Two charged anyons with statistics parameter 2/3 in a trap, between two solvable couplings

Two anyons in a plane gain the phase exp(iπα), α = 2/3, on exchange, and their wavefunction vanishes at contact. They have H = ½(p₁² + p₂² + r₁² + r₂²) + V in oscillator units, with V = 10/r at distance r. E is the lowest level with relative angular momentum α and an unexcited centre of mass.

Bounds are rounded outwards (lower ones down, upper ones up), and λ's fraction of the way between the solvable couplings is rounded down. Relative errors come from the printed numbers.

Write the state as f(r) times the free r^(2/3) exp(−r²/4). On f, H = 8/3 + K + V, and means ⟨…⟩ have the weight r^(7/3) exp(−r²/2). Here Krᵏ = k rᵏ − k(k + 4/3) rᵏ⁻². With V = λ/r and ε = E − 8/3, f = Σcₖrᵏ needs k(k + 4/3)cₖ = λcₖ₋₁ + (k − 2 − ε)cₖ₋₂, with c₀ = 1.

To end at degree 4 the series needs ε = 4, and then c₁ = (3/7)λ, c₂ = −3/5 + (9/140)λ², c₃ = −(66/455)λ + (9/1820)λ³, c₄ = 9/160 − (747/58240)λ² + (27/116480)λ⁴ and c₅ = (8793/1383200)λ − (621/1106560)λ³ + (81/11065600)λ⁵. The largest zero of c₅, λ² = 115/3 + √601, λ ≈ 7.9277131, gives the nodeless ground state f ≈ 1 + 3.398r + 3.440r² + 1.314r³ + 0.1657r⁴.

To end at degree 5 the series needs ε = 5, and then c₁ = (3/7)λ, c₂ = −3/4 + (9/140)λ², c₃ = −(69/364)λ + (9/1820)λ³, c₄ = 27/256 − (261/14560)λ² + (27/116480)λ⁴, c₅ = (33867/2213120)λ − (243/276640)λ³ + (81/11065600)λ⁵ and c₆ = −27/11264 + (73539/97377280)λ² − (27/1070080)λ⁴ + (81/486886400)λ⁶. The largest zero of c₆, λ ≈ 10.603357, gives likewise f ≈ 1 + 4.544r + 6.478r² + 3.885r³ + 1.020r⁴ + 0.09621r⁵.

ε(λ) is concave, being a minimum of linear functions, and λ = 10 lies at least 0.77450 of the way from 7.9277131 to 10.603357, so ε ≥ 4 + 0.77450 ≥ 4.7745. The two exact states, used as trial states, give the tangents 4 + 2.0722869 × 0.3919151 ≤ 4.8122 and 5 − 0.603357 × 0.3576082 ≤ 4.7843, whose slopes are their means of 1/r. The chord can be rescaled. Give the first problem 0.23 of the relative kinetic energy and 0.209 of the trap, and the second the rest. They use 7.9277131(0.23³ × 0.209)^¼ + 10.603357(0.77³ × 0.791)^¼ ≈ 9.9999 of λ, so ε ≥ (17/3)√(0.23 × 0.209) + (20/3)√(0.77 × 0.791) − 5/3 ≥ 4.7786.

At λ = 10 itself, take ε = 4.768, the best from a scan, and stop at degree 5, working with exact coefficients and rounding only for display:
f ≈ 1 + (30/7)r + 5.7134r² + 3.1527r³ + 0.73652r⁴ + 0.056565r⁵
(K + V − 4.768)f ≈ 5.902×10⁻⁷r⁴ + 0.01312r⁵.
Both are positive, so Barta gives ε ≥ 4.768.
With 5.032 and degree 4:
f ≈ 1 + (30/7)r + 5.6738r² + 3.0352r³ + 0.61637r⁴
(K + V − 5.032)f ≈ −0.003851r³ − 0.6361r⁴.
Their signs differ everywhere, so the mean energy is lower and ε ≤ 5.032.

⟨Krᵏ⟩ = 0 and ⟨r⟩ = μ = √2 Γ(13/6)/Γ(5/3) ≈ 1.695560 give ⟨r²⟩ = 10/3, ⟨r³⟩ = (13/3)μ, ⟨r⁴⟩ = 160/9, ⟨r⁵⟩ = (247/9)μ, ⟨r⁶⟩ = 3520/27, ⟨r⁷⟩ = (6175/27)μ and ⟨r⁸⟩ = 98560/81, and so on. So Barta's unrounded f has ⟨f²⟩ ≈ 9563.1, mean 4.768 + 0.0142556 and variance 4.51×10⁻⁵. The series ends at degree 6 with one change of sign at λ ≈ 8.482, where the second level is therefore at least 6, and it rises with λ, so Temple subtracts 4.51×10⁻⁵/(6 − 4.7822556).

Against the estimate ε ≈ 4.78223028 from 14 powers:
method | ε | relative error
chord | ≥ 4.7745 | 0.16%
rescaled chord | ≥ 4.7786 | 0.076%
series of degree 5 | ≥ 4.768 | 0.30%
Temple | ≥ 4.782218 | 0.00026%
better tangent | ≤ 4.7843 | 0.043%
series of degree 4 | ≤ 5.032 | 5.2%
mean of Barta's f | ≤ 4.782256 | 0.00054%
Hence 7.448884 ≤ E ≤ 7.448923.